Moment hierarchy for the mixed-field Ising antiferromagnet on the J₁–J₂ diamond lattice, J = (1, 0.6), g = 6, h = 2

Spins 1/2 with Pauli matrices X, Y, Z sit on the infinite J₁–J₂ diamond lattice. Its 3D cell has two sites (A1, A2), and A2(1,0,0) is A2 shifted by (1,0,0) cells. Each cell's 16 bonds form two symmetry classes:
class 1, J₁ = 1: A1–A2, A1–A2(1,0,0), A1–A2(0,1,0), A1–A2(0,0,−1) (first neighbours, making a connected net)
class 2, J₂ = 0.6: A1–A1(1,0,0), A1–A1(0,1,0), A1–A1(0,0,1), A1–A1(1,−1,0), A1–A1(1,0,1), A1–A1(0,1,1), A2–A2(1,0,0), A2–A2(0,1,0), A2–A2(0,0,1), A2–A2(1,−1,0), A2–A2(1,0,1), A2–A2(0,1,1) (second neighbours, making separate nets)
H = Σ J ZᵢZⱼ − h Σ Xᵢ − g Σ Zᵢ counts each bond once, with g = 6 and h = 2. Bound the ground-state energy per site, e.

Bounds and proved ranges are rounded outwards (lower ends down, upper ends up). Gaps and percentages come from the printed numbers.

Let z₁, z₂ be the means of ⟨ZZ⟩ over each class, x that of ⟨X⟩ over the sites and m that of ⟨Z⟩ over the sites. Then e = 2z₁ + 3.6 z₂ − 2x − 6m. A site's X term anticommutes with its half of its bonds plus its Z term, of norm 11.6. Their squares add, so e ≥ −√(2² + 11.6²) ≥ −11.7712.

Any state bounds e from above. These repeat a unit along the given cell vectors, perhaps with commuting or disjoint gates on top, so that interval arithmetic can evaluate them on the infinite lattice.
optimized unit | repeated by | e ≤
ten unentangled spins | (1,0,2) (1,−1,−1) (0,2,1) | −3.3999
ten spins with 80 commuting gates exp(−iθSᶻSᶻ), one a bond, in local axes | (1,0,2) (1,−1,−1) (0,2,1) | −3.5194
one 16-site cluster | (2,−1,0) (1,0,2) (0,2,0) | −3.4627
one 16-site cluster joined by four 4-site gates | (2,0,0) (1,0,2) (1,−2,0) | −3.5058

The matrix ⟨P†Q⟩ over any list of operators is positive semidefinite in every state. A ground state averaged over symmetries keeps its energy, so entries can be equated under translations and 48 point operations, and many vanish or coincide by spin symmetries and time reversal. Optimizing over the remaining entries, or moments, is a semidefinite program, whose dual certificate is verified in interval arithmetic. The list is centred on A1, with 1 included, and reach is the sum of an operator's sites' distances from the centre, in bonds. For example, with A1, A2, A1(1,0,0), A2(1,0,0) as sites 0 to 3, the matrix's real part includes
P \ Q | Z₀ | Z₁ | Z₂ | Z₃ | iY₀
Z₀ | 1 | z₁ | z₂ | z₁ | x
Z₁ | z₁ | 1 | ⟨Z₁Z₂⟩ | z₂ | 0
Z₂ | z₂ | ⟨Z₁Z₂⟩ | 1 | z₁ | 0
Z₃ | z₁ | z₂ | z₁ | 1 | 0
iY₀ | x | 0 | 0 | 0 | 1

rung | operators added (how many) | moments | e ≥ | relative gap to −3.5194 | uncertified z₁, z₂, x, m | seconds
1 | X, Y, Z to reach 1 (51); H's own bond strings to reach 1 (16) | 51 | −3.6512 | 3.7% | 0.05, 0.06, 0.77, 0.40 | <0.1
2 | H's own bond strings to reach 2 (58) | 130 | −3.6512 | 3.7% | 0.05, 0.06, 0.77, 0.40 | 0.2
3 | other Pauli strings on bonds to reach 1 (128) | 303 | −3.6314 | 3.2% | 0.06, 0.07, 0.79, 0.40 | 1
4 | X, Y, Z to reach 2 (249) | 961 | −3.5879 | 1.9% | 0.07, 0.09, 0.79, 0.41 | 6

Starting from rung 3's −3.6314, each group of operators is either dropped or extended by one shell, and the extensions' gains were used to choose rung 4:
operators | e ≥ if dropped | next reach (how many) | moments | e ≥ if extended
X, Y, Z | −3.8837 | 2 (249) | 961 | −3.5879
H's own bond strings | −3.6317 | 3 (214) | 866 | −3.6198
other Pauli strings on bonds | −3.6512 | not run | – | –
Dropping X, Y, Z costs most, 0.2523 or 225% of that rung's gap. Of the extensions that were run, that of X, Y, Z gains most, 0.0435 or 39% of that rung's gap.

Rung 4 raises the −11.7712 found by hand to −3.5879, with a separate certificate that isn't printed. So −3.5879 ≤ e ≤ −3.5194, which is 0.1195 to 0.1880 below the unentangled state's −3.3999. Minimizing and maximizing a mean under rung 3 and e ≤ −3.5194 bounds it too.
symmetry-averaged mean | rung 4, uncertified | best trial state | proved range
z₁ | 0.069 | 0.111 | −0.095 to 0.222
z₂ | 0.089 | 0.139 | −0.063 to 0.222
x | 0.793 | 0.863 | not run
m | 0.410 | 0.419 | 0.281 to 0.527
ZZ on A1–A2(1,1,0) (2 steps) | 0.220 | not run | 0.056 to 0.426
ZZ on A1–A1(1,1,1) (2 steps) | 0.220 | not run | −0.161 to 0.666
ZZ on A1–A2(1,1,−1) (3 steps) | 0.108 | not run | not run
ZZ on A1–A2(1,−1,1) (3 steps) | 0.094 | not run | not run

At other values of h, rung 3 and a state with commuting gates, its repeating unit and angles chosen afresh for each row, give these bounds, beside the rung's uncertified means:
h | e ≥ | e ≤ | relative gap | z₁ | z₂ | x | m | ZZ on A1–A2(1,1,0)
0.5 | −2.7456 | −2.6055 | 5.4% | 0.02 | −0.03 | 0.23 | 0.43 | 0.32
1 | −2.9388 | −2.8294 | 3.9% | 0.03 | 0.02 | 0.53 | 0.42 | 0.29
1.5 | −3.2551 | −3.1230 | 4.2% | 0.05 | 0.05 | 0.71 | 0.41 | 0.26
2.5 | −4.0372 | −3.9545 | 2.1% | 0.06 | 0.08 | 0.83 | 0.39 | 0.21
3 | −4.4604 | −4.3962 | 1.5% | 0.06 | 0.08 | 0.86 | 0.39 | 0.20
4 | −5.3374 | −5.2948 | 0.80% | 0.06 | 0.08 | 0.89 | 0.37 | 0.18